First hole band in a continuum model of twisted bilayer MoSe₂ at 2°, with a 10 meV bias

Take a moiré period of 9.4 nm and a mass of 0.6 mₑ, rounded so that a wave p = (h, j), in reciprocal vectors 60° apart, costs 38|p|² = 38(h² + hj + j²) meV. Summing over g = (1, 0), (−1, 1), (0, −1), and with illustrative couplings, one valley's holes see −16 Σ cos(g·r + 128°) + 5 in layer 1 and −16 Σ cos(g·r − 128°) − 5 in layer 2. Tunnelling out of layer 2 multiplies by −13 Σ exp(iq·r), over q = (−1/3, −1/3), (2/3, −1/3), (−1/3, 2/3). Bloch vector k has p = k + G + K in layer 1 and k + G − K in layer 2, with K = (1/3, 1/3). G is any reciprocal vector. With bands E₁(k) ≤ E₂(k) ≤ …, bound the first one's width W and the gap Δ = min E₂ − max E₁, and test whether the band is topological.

Bounds not marked as approximate are rounded outwards (lower ones down, upper ones up), scaled squared distances up and margins down. Percentages and bounds on W and Δ come from the printed numbers.

The potential is at least −52.6 and the tunnelling at most 39 in norm, so H ≥ 38|p|² − 91.6. Using that on the waves beyond a cutoff, in the Schur complement, gives a lower matrix to set against Ritz's. At Γ and ±K, combine each wave with its turns by 120°, which takes (1, 0) to (−1, 1), and by 240°, weighted by 1, ωᵐ and ω²ᵐ, with ω = exp(2πi/3). H conserves this rotation index m, and the waves with |p|² ≤ 1/3 give these small matrices:

k | m | layer: diagonal entry | size of coupling | lowest level ≤ | with more waves
Γ | 0 | 1: 38/3 + 5 − 16 cos 128° ≈ 27.52; 2: 38/3 − 5 − 16 cos 128° ≈ 17.52 | 26 | −3.95 | [−5.57, −5.56]
Γ | 1 | 1: 38/3 + 5 − 16 cos 248° ≈ 23.66; 2: 38/3 − 5 − 16 cos 248° ≈ 13.66 | 13 | 4.74 | [−3.34, −3.33]
Γ | 2 | 1: 38/3 + 5 − 16 cos 8° ≈ 1.82; 2: 38/3 − 5 − 16 cos 8° ≈ −8.18 | 13 | −17.10 | [−19.56, −19.55]
K | 0 | 1: 38/3 + 5 − 16 cos 128° ≈ 27.52; 2: −5 | 13√3 | −16.51 | [−22.63, −22.62]
K | 1 | 1: 38/3 + 5 − 16 cos 8° ≈ 1.822 | – | 1.83 | [−9.19, −9.18]
K | 2 | 1: 38/3 + 5 − 16 cos 248° ≈ 23.6604 | – | 23.67 | [4.36, 4.37]
−K | 0 | 1: 5; 2: 38/3 − 5 − 16 cos 128° ≈ 17.52 | 13√3 | −12.11 | [−16.49, −16.48]
−K | 1 | 2: 38/3 − 5 − 16 cos 8° ≈ −8.178 | – | −8.17 | [−17.90, −17.89]
−K | 2 | 2: 38/3 − 5 − 16 cos 248° ≈ 13.6604 | – | 13.67 | [0.80, 0.81]

In the whole zone |k| ≤ 1/√3, and one lower matrix serves for all levels below −4 if the omitted waves lie higher:

waves | omitted waves at least | upper − lower for E₁ and E₂ at the corners
24 | 38(√(13/3) − 1/√3)² − 91.6 ≈ −6 | no bound
42 | 38(√(19/3) − 1/√3)² − 91.6 ≈ 51 | up to about 0.13
72 | 38(√(31/3) − 1/√3)² − 91.6 ≈ 173 | up to about 0.00054

The rotations and a mirror with complex conjugation leave 1/6 of the zone, a triangle with corners Γ = (0, 0), K′ = (2/3, −1/3) and K = (1/3, 1/3) (K′ is equivalent to −K). Cut it into cells, and let μ ≤ E₁ be the lower matrix's least eigenvalue. For any point c, μ − 38|k − c|² is concave in k, so its least value at the corners bounds the whole cell. With rounded entries, four triangles give E₁ ≥ −23.80:

corners | μ there | c | 38 × squared distance to c | least difference
Γ, (1/3, −1/6), (1/6, 1/6) | −19.56, −19.67, −21.11 | (0.17, 0.08) | 1.86, 1.80, 0.28 | −21.47
(1/6, 1/6), (1/3, −1/6), K | −21.11, −19.67, −22.63 | (0.33, 0.16) | 0.98, 4.02, 1.17 | −23.80
(1/3, −1/6), (1/2, 0), K | −19.67, −20.97, −22.63 | (0.33, 0.16) | 4.02, 1.04, 1.17 | −23.80
(1/3, −1/6), K′, (1/2, 0) | −19.67, −17.90, −20.97 | (0.45, −0.05) | 1.56, 2.51, 0.29 | −21.26

From above, freeze each cell's lowest state at its centre. Its energy is convex in k, so the corners prove E₁ ≤ −16.65:

corners | frozen state's energy there
Γ, (1/3, −1/6), (1/6, 1/6) | −18.21, −18.72, −19.68
(1/6, 1/6), (1/3, −1/6), K | −20.90, −16.85, −21.10
(1/3, −1/6), (1/2, 0), K | −16.73, −20.76, −21.22
(1/3, −1/6), K′, (1/2, 0) | −18.51, −16.65, −19.66

E₂ is bounded from below like E₁, after adding to the lower matrix a large multiple of the projector on the centre's lowest state, which has rank one. Conversely, E₁ ≤ −22.6205 at K, E₁ ≥ −17.8938 at −K and E₂ ≤ −16.4816 at −K, so Δ ≤ 1.4122 and W ≥ 4.7267. The slack is the distance to that, as a share of it. Now bisect the worst cell repeatedly, each half keeping its parent's bound if that is better. Here the corner values and distances aren't rounded.

triangles, at most | min E₁ ≥ | max E₁ ≤ | min E₂ ≥ | W ≤ | slack | time
4 | −23.75 | −16.65 | −16.84 | 7.10 | 50% | 0.2 s
16 | −22.629 | −17.882 | −16.483 | 4.747 | 0.43% | 0.7 s
64 | −22.6281 | −17.8934 | −16.4823 | 4.7347 | 0.17% | 1.2 s

So 4.7267 ≤ W ≤ 4.7347 and 1.4111 ≤ Δ ≤ 1.4122 meV. The band is isolated, with Δ/W ≥ 0.29, and has m = 2, 0 and 1 at Γ, K and −K. Up to sign, their sum is the Chern number modulo 3, so that is a multiple of 3, perhaps zero.

As the bias (half of which is added to layer 1, and half taken from the last layer) varies from its 10 meV, these are the lowest state's m and the least margin by which it lies below the next:

bias | Γ | K | −K
0 | 2, by 10 | 0, by 5.7 | 0, by 5.7
5 | 2, by 11 | 0, by 9.5 | 0, by 2.0
15 | 2, by 15 | 0, by 17 | 1, by 4.5
40 | 2, by 19 | 0, by 34 | 1, by 15
80 | 2, by 22 | 0, by 37 | 1, by 21

So bands 1 and 2 touch at −K between 5 and 15.